Weighted clusters for the spin-1 bilinear-biquadratic model on the anisotropic triangular lattice, J = (1, 0.3), b = 0.2

Spins 1 sit on the infinite anisotropic triangular lattice. Its 2D cell has one site (A), and A(0,1) is A shifted by (0,1) cells. Each cell's three bonds form two symmetry classes:
class 1, J₁ = 1: A–A(0,1), A–A(1,−1) (making a connected net)
class 2, J₂ = 0.3: A–A(1,0) (making chains)
H = Σ J [Sᵢ·Sⱼ + b (Sᵢ·Sⱼ)²] counts each bond once, with b = 0.2 and ħ = 1. Bound the ground-state energy per site, e.

Bounds are rounded outwards (lower ones down, upper ones up). Unless stated otherwise, gaps and percentages come from the printed numbers.

Let c₁, c₂ be the means of ⟨S·S⟩ over each class and q₁, q₂ those of ⟨(S·S)²⟩ over each class. Then e = 2c₁ + 0.3 c₂ + 0.4 q₁ + 0.06 q₂. One bond has S·S = −2, −1, 1 at total spin 0, 1, 2, with levels −1.2, −0.8, 1.2 in class 1; −0.36, −0.24, 0.36 in class 2. Term by term, e ≥ −2 × 1.2 − 0.36 = −2.7600.

Any state bounds e from above. These repeat a unit along the given cell vectors, perhaps with commuting or disjoint gates on top, so that interval arithmetic can evaluate them on the infinite lattice.
optimized unit | repeated by | e ≤
two unentangled spins | (1,0) (1,−2) | −0.84 + 10⁻⁶
two 9-site clusters | (5,−2) (1,−4) | −1.0312
two 9-site clusters joined by six 3-site gates | (5,−2) (1,−4) | −1.1221

For Anderson's cluster bound, spread one cell's total couplings, 2 for c₁, 0.3 for c₂, 0.4 for q₁ and 0.06 for q₂, over the matching terms in a cluster, to make an operator W. Averaged over its symmetry copies, ⟨W⟩ = e in the ground state, so e ≥ λ for its lowest eigenvalue λ. The weights can be tuned, and other terms added with weights that cancel over equivalent places, since neither changes that average. These are six of 36 clusters tried with tuned weights, each the best trade-off of bound and simplicity in its size range, except V, picked as a weaker contrast:
I, a class-2 bond with two of its eight neighbours: A, A(1,0), A(0,1), A(1,−1)
II, A with four of its six neighbours: A, A(0,1), A(0,−1), A(1,−1), A(−1,1)
III, A with four of its six neighbours and two further sites: A, A(0,1), A(0,−1), A(1,−1), A(−1,1), A(1,−2), A(−1,2)
IV, a class-2 bond with two of its eight neighbours and four further sites: A, A(1,0), A(0,1), A(1,−1), A(0,2), A(1,−2), A(−1,2), A(2,−2)
V, a class-2 bond with six of its eight neighbours: A, A(1,0), A(−1,0), A(2,0), A(0,−1), A(1,1), A(−1,1), A(2,−1)
VI, a class-2 bond with four of its eight neighbours and four further sites: A, A(1,0), A(0,1), A(1,−1), A(−1,0), A(2,0), A(0,2), A(1,−2), A(−1,2), A(2,−2)

The table has certified lower bounds on e, with the number of free weights in brackets. The gap is from a row's best bound to the best trial state's energy, relative to 1.7354, that state's depth below the infinite-temperature energy 46/75.
cluster | sites | bonds by class | equal weights | tuned weights | added pair terms | added four-site terms | gap | seconds
I | 4 | 4+1 | −1.6229 | none free | none free | none free | 29% | <0.1
II | 5 | 4+2 | −1.2415 | none free | none free | none free | 6.9% | 0.1
III | 7 | 8+2 | −1.3722 | −1.2389 (2) | −1.2383 (4) | none free | 6.7% | 0.5
IV | 8 | 8+3 | −1.2801 | −1.2204 (4) | −1.2126 (6) | −1.2126 (9) | 5.2% | 1
V | 8 | 8+3 | −1.7359 | −1.5277 (4) | −1.5257 (6) | none free | 23% | 0.8
VI | 10 | 8+5 | −1.4580 | −1.2132 (6) | −1.2101 (10) | not run | 5.1% | 15
On VI, tuned weights close 73% of the gap from −1.4580 and added pair terms 0.92%. The 7 sites of III beat the 8 of V by 0.2874.

Number the sites of IV from 1 to 8. Each row's terms share its weight evenly.
for | terms | equal weight | mean in a ground state of that W | tuned weight
c₁ | 1–3, 1–4, 2–3, 2–4 | 1 | −1.173 | 1.1132
c₁ | 3–5, 3–7, 4–6, 4–8 | 1 | −0.766 | 0.8868
c₂ | 1–2 | 0.1 | 0.985 | 0.1431
c₂ | 5–7, 6–8 | 0.2 | −1.000 | 0.1569
q₁ | 1–3, 1–4, 2–3, 2–4 | 0.2 | 2.122 | 0.2463
q₁ | 3–5, 3–7, 4–6, 4–8 | 0.2 | 1.379 | 0.1537
q₂ | 1–2 | 0.02 | 1.015 | 0.1495
q₂ | 5–7, 6–8 | 0.04 | 1.000 | −0.0895
Equal weights let c₁ be −1.173 on 1–3 but −0.766 on the equivalent 3–5. Tuning gives these two terms the weights 0.28 and 0.22, and both means become −1.226 in a mixture of the tuned W's lowest states. For total Sᶻ = 2, 3, 4, 5, 6, W's lowest levels are −1.2204, −1.2204, −1.2204, −0.5808, 0.1992, and no other sector goes below the least of them. With these rounded weights, interval Cholesky factorization proves W ≥ −1.2204, so e ≥ −1.2204.

That optimum still tells apart operators that the lattice makes equivalent. Added terms equalize the sets (a) and (b) in turn.
set | added terms | mean just before its turn | weight
(a) | S·S on 1–6, 1–7, 2–5, 2–8 | 0.944 | 0.06
(a) | S·S on 3–4 | 0.830 | −0.06
(b) | (S·S)² on 1–6, 1–7, 2–5, 2–8 | 1.011 | −0.1
(b) | (S·S)² on 3–4 | 1.019 | 0.1
The eight earlier weights are now 1.09, 0.91, 0.16, 0.14, 0.25, 0.15, 0.11, −0.05. With this rounding, W ≥ −1.2129, so e ≥ −1.2129, a gain of 0.0075. With unrounded weights, the two steps bring 93% and 7% of the gain. The table's −1.2126 comes from a separate certificate, with the weights tuned to seven decimals.

The best lower bound is the table's entry for VI with added pair terms, whose certificate isn't printed. So −1.2101 ≤ e ≤ −1.1221, which is 0.2821 to 0.3701 below the unentangled state's −0.84. Diagonalizing 12 sites with periods (3,0) (2,−4) gives an uncertified −1.2198, which the lower bound rules out for the infinite lattice.
uncertified mean | optimum of cluster VI | best trial state | difference × coefficient in e
c₁ | −1.1877 | −1.1368 | 0.1018
c₂ | 0.8410 | 0.8371 | −0.0012
q₁ | 2.1307 | 2.0985 | −0.0129
q₂ | 1.0118 | 1.0154 | 0.0002
The last column adds up to 0.0879, which differs from cluster VI's gap of 0.0880 owing to rounding.

Retuning cluster IV, without added terms, at other values of b gives these bounds, beside its uncertified means:
b | e ≥ | c₁ | c₂ | q₁ | q₂
−0.4 | −4.1480 | −1.22 | 0.98 | 2.36 | 1.02
−0.2 | −3.1504 | −1.23 | 0.99 | 2.32 | 1.01
0 | −2.1723 | −1.24 | 1.00 | 2.27 | 1.00
0.4 | −0.5096 | −0.69 | −1.00 | 1.30 | 1.00
0.6 | 0.0563 | −0.65 | −1.00 | 1.23 | 1.00
1 | 1.1208 | −0.58 | −1.00 | 1.14 | 1.00
Used as a trial state at another b, the original ground state has energy e + (2q₁ + 0.3 q₂)(b − 0.2), which can't be below that row's bound. Since e ≤ −1.1221, b = 0.4 gives 2q₁ + 0.3 q₂ ≥ (−0.5096 + 1.1221)/0.2 ≥ 3.062 and b = −0.4 gives 2q₁ + 0.3 q₂ ≤ (−4.1480 + 1.1221)/(−0.6) ≤ 5.044.